Barta bounds for the 2sσ level of FN¹⁵⁺ at R = 1.2

An electron in ℝ³ has H = −½Δ − 9/r_A − 7/r_B in atomic units, with A and B fixed 1.2 apart. With ξ = (r_A+r_B)/1.2 and η = (r_B−r_A)/1.2, 2sσ is f(ξ)g(η), where f has one node and g has no node. We enclose its energy E without any integral.

Bounds are rounded outwards (lower ones down, upper ones up). Gaps come from the printed bounds.

For E = −(25/18)p², 2r_Ar_B(H−E) acts on fg as the sum of
X = −(ξ²−1)∂² − 2ξ∂ + p²(ξ²−1) − 19.2ξ and Y = −(1−η²)∂² + 2η∂ + p²(1−η²) − 2.4η.
X's second eigenvalue α and Y's lowest β grow with p and cancel at 2sσ, so α + β ≥ 0 at some p proves E ≥ −(25/18)p². Barta's inequality, applied between the nodes, keeps them within the ranges of Xf/f and Yg/g for trial functions with the right numbers of nodes. These ratios have poles unless Xf and Yg vanish at the nodes.

From below, take p = 3.35, t = (ξ−1)/(ξ+1) in [0,1), and f = (ξ+1)^(1.87) e^(−3.35ξ)h(t). Then Xf/f has the term (6.7×2.87 − 19.2)ξ ≥ 0.029, and the rest is −14.399 − 3.497t − [t(1−t)²h″ + (1 − 11.66t − 2.74t²)h′]/h. Put h = (t−0.085)exp(∫v dt) with v ≈ 0.077, which makes Xf vanish at 0.085. That makes the rest
−2.711 + 0.423t + 0.068t² − 0.006t³,
which runs from −2.711 at t = 0 to −2.225 at 1. Adding the ξ term's 0.029, α ≥ −2.69.
Put g = exp(∫v dη) with v = 1.3 + 1.69η. Then Yg/g = 11.223 − 2.4η − 11.223η² − (1−η²)(3.38 + 4.394η + 2.856η²) + 2η(1.3 + 1.69η)
= 7.843 − 4.194η − 7.319η² + 4.394η³ + 2.856η⁴,
whose turning and end values are 3.180 at η = −1, 8.376 at −0.24, 3.179 at 0.85 and 3.580 at 1. So β ≥ 3.17, α + β ≥ 0.48, and E ≥ −(25/18)(3.35)² ≥ −15.59. Here and below, coefficients are shown rounded, but each step and value uses the exact ones.

From above, take p = 3.24, and f = (ξ+1)^(1.96) e^(−3.24ξ)h(t). Then Xf/f has the term (6.48×2.96 − 19.2)ξ ≤ −0.0192, and the rest is −14.6608 − 3.8416t − [t(1−t)²h″ + (1 − 11.04t − 2.92t²)h′]/h. Put h = (t−0.089)exp(∫v dt) with v ≈ 0.0385, which makes Xf vanish at 0.089. That makes the rest
−3.4634 − 0.3507t + 0.0384t² − 0.0015t³,
which runs from −3.4634 at t = 0 to −3.7772 at 1. Adding the ξ term's −0.0192, α ≤ −3.482.
Put g = exp(∫v dη) with v = 2.72 + 0.19η. Then Yg/g = 10.4976 − 2.4η − 10.4976η² − (1−η²)(7.5884 + 1.0336η + 0.0361η²) + 2η(2.72 + 0.19η)
= 2.9092 + 2.0064η − 2.5653η² + 1.0336η³ + 0.0361η⁴,
whose turning and end values are −2.6600 at η = −1, 3.4201 at 0.68, 3.4142 at 0.89 and 3.4200 at 1. So β ≤ 3.421, α + β ≤ −0.061, and E ≤ −(25/18)(3.24)² ≤ −14.58.

At p = 3.35, α's floor −2.69 becomes −14.88 with the node 0.085 at 0.075 and −4.70 with the node 0.085 at 0.095. At p = 3.35, β's floor 3.17 becomes 0.98 without the coefficient 1.3 and −0.20 without the coefficient 1.69. Without (ξ+1)^(1.87), Xf/f would fall like −12.5ξ and give no bound.

Tuning p, the nodes and the polynomials in the two exponents, of the listed degrees in t and η, gives these bounds on E. It starts from a fit to the finite-difference results below. The slack is how far the floors lie under α and β at the true p.
degrees | lower | upper | gap/(−E) | slack under α, β | time
1, 0 | −21.9 | −10.6 | 77% | 0.0009, 6 | 80 ms
1, 1 | −18.7 | −14.6 | 28% | 0.0009, 3 | 80 ms
2, 2 | −15.07 | −14.69 | 2.6% | 4×10⁻⁵, 0.4 | 0.1 s
2, 3 | −14.755 | −14.698 | 0.39% | 4×10⁻⁵, 0.06 | 0.1 s
3, 4 | −14.7103 | −14.7011 | 0.063% | <10⁻⁶, 0.009 | 0.2 s
4, 6 | −14.7048 | −14.7025 | 0.016% | <10⁻⁶, 0.002 | 0.2 s
5, 8 | −14.70324 | −14.70271 | 0.0036% | <10⁻⁶, 0.0004 | 0.4 s

Finite differences, uncertified, give E ≈ −14.7029 and α = −β ≈ −3.431, with f vanishing at t ≈ 0.089. At degree 2, the best Yg/g touches its floor at −1.00 (weight 0.07) and 0.84 (weight 0.93), the weights being the Lagrange multipliers of the search for the highest floor. As a distribution these have ⟨η⟩ = 0.71 and ⟨η²⟩ = 0.73, against the true 0.82 and 0.71.